Counting the vibrational levels of ⁴⁴Ca²⁺–²²Ne

Let ρ = r/(2.5 Å) > 0 be the scaled separation in ⁴⁴Ca²⁺–²²Ne, and u = 1/ρ. Without rotation, in cm⁻¹,

H = −B d²/dρ² + V, B = 0.184, V = −2850u⁴ + 5080u⁶ − 20240u⁸ + 27370u¹⁰ − 14040u¹² + 2610u¹⁴.

B belongs to the reduced mass 14.66 daltons. V was fitted to counterpoise-corrected CCSD(T) energies in a diffuse triple-zeta basis from 2.0 to 6.4 Å (rms error 0.2% of the depth), so its coefficients are not the true long-range constants. The rounded numbers define H, whose continuum starts at 0.

Bound the number N of negative eigenvalues, and the scattering length of this model. All claims are about this model, not about experiment.

Bounds on the scattering length, and figures marked "at least" or "at most", are rounded outwards (lower ones down, upper ones up).

The substitution ψ(ρ) = ρφ(u) turns ⟨H⟩/B into ∫(φ′² + qφ²)du, where bound states have φ(0) = 0, and

q = V/(Bu⁴) ≈ −15490 + 27610u² − 110000u⁴ + 148800u⁶ − 76300u⁸ + 14180u¹⁰.

The long tail is now a finite well, since q ≥ 0 beyond u ≈ 1.19902. Bargmann's bound is the integral of u|q| over that well, about 11133.88 − 14265.42 + 54474.05 − 79426.35 + 46859.36 − 10436.09 = 8339.43, so N ≤ 8339.

The curve Au⁶ − Cu⁴ is solvable at zero energy, by u·exp(−√(A/B)u²/2) times Laguerre polynomials, and gains a level each time C/√(AB) passes 3, 7, 11, …. It lies under V for A = 2700 and C = 4821, as 1971 + 2380u² − 20240u⁴ + 27370u⁶ − 14040u⁸ + 2610u¹⁰ ≥ 0. Then C/√(AB) = 216.29, so N ≤ 54.

By Sturm's oscillation theorem, N is the number of nodes of the solution of φ″ = qφ that decays into the repulsive wall; it need not vanish at u = 0. Enclose q between staircases and integrate from a point beyond which q ≥ 0. The higher staircase, started with φ = 0, raises H and can only lose nodes. The lower one, started with φ′ = 0, can only gain them. On 6 steps of 0.21, with the phase 0.21√(−q) of each step in units of π:

u | q at most | phase | nodes so far | q at least | phase | nodes so far
1.26 to 1.05 | 4700 | – | 0 | −9100 | 6.38 | 6
1.05 to 0.84 | −9000 | 6.34 | 6 | −15000 | 8.19 | 15
0.84 to 0.63 | −14300 | 7.99 | 14 | −15200 | 8.24 | 23
0.63 to 0.42 | −13200 | 7.68 | 22 | −14400 | 8.02 | 31
0.42 to 0.21 | −13200 | 7.68 | 29 | −14500 | 8.05 | 39
0.21 to 0 | −14400 | 8.02 | 37 | −15500 | 8.32 | 47

These staircases give 37 ≤ N ≤ 47. Once the two counts agree, no level crosses zero between the staircases, and the scattering length −2.5φ′(0)/φ(0) Å lies between theirs. Starting from u = 1.4:

steps | N | scattering length (Å) | time
16 | 40 to 44 | no bound | 50 ms
64 | 42 to 43 | no bound | 300 ms
256 | 42 to 43 | no bound | 20 ms
1024 | 42 | [−1979, −801] | 70 ms
4096 | 42 | [−1281, −1051] | 300 ms
16384 | 42 | [−1184, −1128] | 1.2 s
65536 | 42 | [−1163, −1148] | 4.3 s

So ⁴⁴Ca²⁺–²²Ne has exactly 42 vibrational levels in this model. Bargmann's integral is 199 times that, and the solvable curve has 12 too many. The semiclassical count, the integer part of ∫√(−q)du/π + 1/4 = 42.916, is right. Gribakin and Flambaum's estimate of the length is −311.138 tan 42.4162701π = −1155.4 Å, which is not excluded. Some other isotopes, with 65536 steps:

pair | B | semiclassical | N | scattering length (Å)
⁴⁰Ca²⁺–²⁰Ne | 0.2023 | 40.94 | 40 | [−1589, −1563]
⁴⁰Ca²⁺–²¹Ne | 0.196 | 41.59 | 41 | [−87.58, −86.62]
⁴²Ca²⁺–²¹Ne | 0.1928 | 41.93 | 41 | [−1394, −1374]
⁴⁰Ca²⁺–²²Ne | 0.1901 | 42.23 | 42 | [354.7, 356.9]

Gaps and ratios use the printed bounds unless stated. Intermediate decimals and uncertified values are each rounded from full precision.